The order of the low levels of two electrons on three charges 3/4 (equilateral triangle, R = 4 bohr)

Two electrons move in the continuum around fixed point charges: X(1), X(2) and X(3) form an equilateral triangle of side R, where R = 4. In atomic units Ĥ = h₁ + h₂ + 1/r₁₂, with h = −∇²/2 − (3/4)/r_X(1) − (3/4)/r_X(2) − (3/4)/r_X(3). Energies omit the Coulomb energy among the centres, 3·(9/16)/4 ≈ 0.422. The point group is D3h, with X(1) at (2.31, 0, 0), X(2) at (−1.15, 2.00, 0) and X(3) at (−1.15, −2.00, 0). Levels are numbered 1¹A₁′, 2¹A₁′, … in each sector. How much of their order can be proved?

Bounds are rounded outwards (lower ones down, upper ones up). Gaps come from the printed numbers.

The states of h below −0.134 are counted by the eigenvalues above 1 of its Birman–Schwinger kernel. Expanding that in 1518 Sturmians, with a bound on the rest, shows that eigenvalue number 29 is at most 0.96, so there are only 28: 6×a₁′ + 6×e′ + 3×a₂″ + 3×e″ + a₂′. Gaussian orbitals |i⟩ approximate those, and a₂″ + 2×a₁′ + 2×e′ + e″ more allow for correlation. Bounds on their residuals prove h ≥ Σ eᵢ|i⟩⟨i| − 0.134(1 − P), where P projects on all 37. These are the main ones used below, with their radius about the centre of charge and their e:

orbital | √⟨r²⟩ | e
1a₁′ | 2.55 | −0.7450
1e′ | 3.12 | −0.5780
1a₂″ | 3.99 | −0.3912
2a₁′ | 5.56 | −0.3176
2e′ | 4.9 | −0.3021

Without repulsion a configuration has its bare energy, the sum of its e. A state with an electron outside P is only known to lie above −0.7450 − 0.134 = −0.8790, a ceiling on every bound from these orbitals. Bazley's projection restores part of the repulsion: by Cauchy–Schwarz, 1/r₁₂ is at least the operator that is (Q r₁₂ Q)⁻¹ on a set Q of configurations and 0 elsewhere, so that replacement lowers every level. Here Q holds all 1369 products, and the true Ĥ in the same space gives upper bounds (29 s). Each gap is relative to the level's distance below the one-electron ion at −0.745.

level | leading configuration (uncertified) | its bare energy | lower | upper | gap
1¹A₁′ | (1a₁′)² 87% | −0.7450 − 0.7450 = −1.4900 | −1.175 | −1.170 | 1.2%
1³E′ | 1a₁′ 1e′ 96% | −0.7450 − 0.5780 = −1.3230 | −1.084 | −1.081 | 0.89%
1¹E′ | 1a₁′ 1e′ 64% | −0.7450 − 0.5780 = −1.3230 | −1.005 | −0.998 | 2.8%
1³A₂′ | (1e′)² 96% | −0.5780 − 0.5780 = −1.1560 | −0.927 | −0.923 | 2.2%
1³A₂″ | 1a₁′ 1a₂″ 88% | −0.7450 − 0.3912 = −1.1362 | −0.918 | −0.915 | 1.8%
1¹A₂″ | 1a₁′ 1a₂″ 73% | −0.7450 − 0.3912 = −1.1362 | −0.895 | −0.891 | 2.7%
1³A₁′ | 1a₁′ 2a₁′ 82% | −0.7450 − 0.3176 = −1.0626 | −0.889 | −0.887 | 1.4%
2¹E′ | 1a₁′ 2e′ 44% | −0.7450 − 0.3021 = −1.0471 | −0.887 | −0.882 | 3.6%

The same calculation puts every other level at −0.879 or above, so exactly 2·1 + 2·2 + 3·3 + 1·6 = 21 states lie lower, counting each level's spin and spatial degeneracy. The proved order is 1¹A₁′ < 1³E′ < 1¹E′ < 1³A₂′ < 1³A₂″ < 1¹A₂″ < {1³A₁′, 2¹E′}, with overlapping enclosures in braces.

Separate Temple–Lehmann bounds with correlated Gaussians narrow 1¹A₁′ to [−1.17093591, −1.17093436], 1³E′ to [−1.08189094, −1.08188917] and 1¹E′ to [−1.00008035, −1.00007462].

Where one configuration makes up at least half of both a triplet and a singlet of the same symmetry, the best of these enclosures test Hund's rule. The means are those of the pure configuration in each spin:

configuration | levels | ⟨r₁₂⟩ | ⟨1/r₁₂⟩ | singlet − triplet | lower level
1a₁′ 1e′ | 1³E′, 1¹E′ | 4.39, 3.03 | 0.256, 0.446 | [0.08180882, 0.08181632] | triplet
1a₁′ 1a₂″ | 1³A₂″, 1¹A₂″ | 4.69, 4.12 | 0.246, 0.309 | [0.020, 0.027] | triplet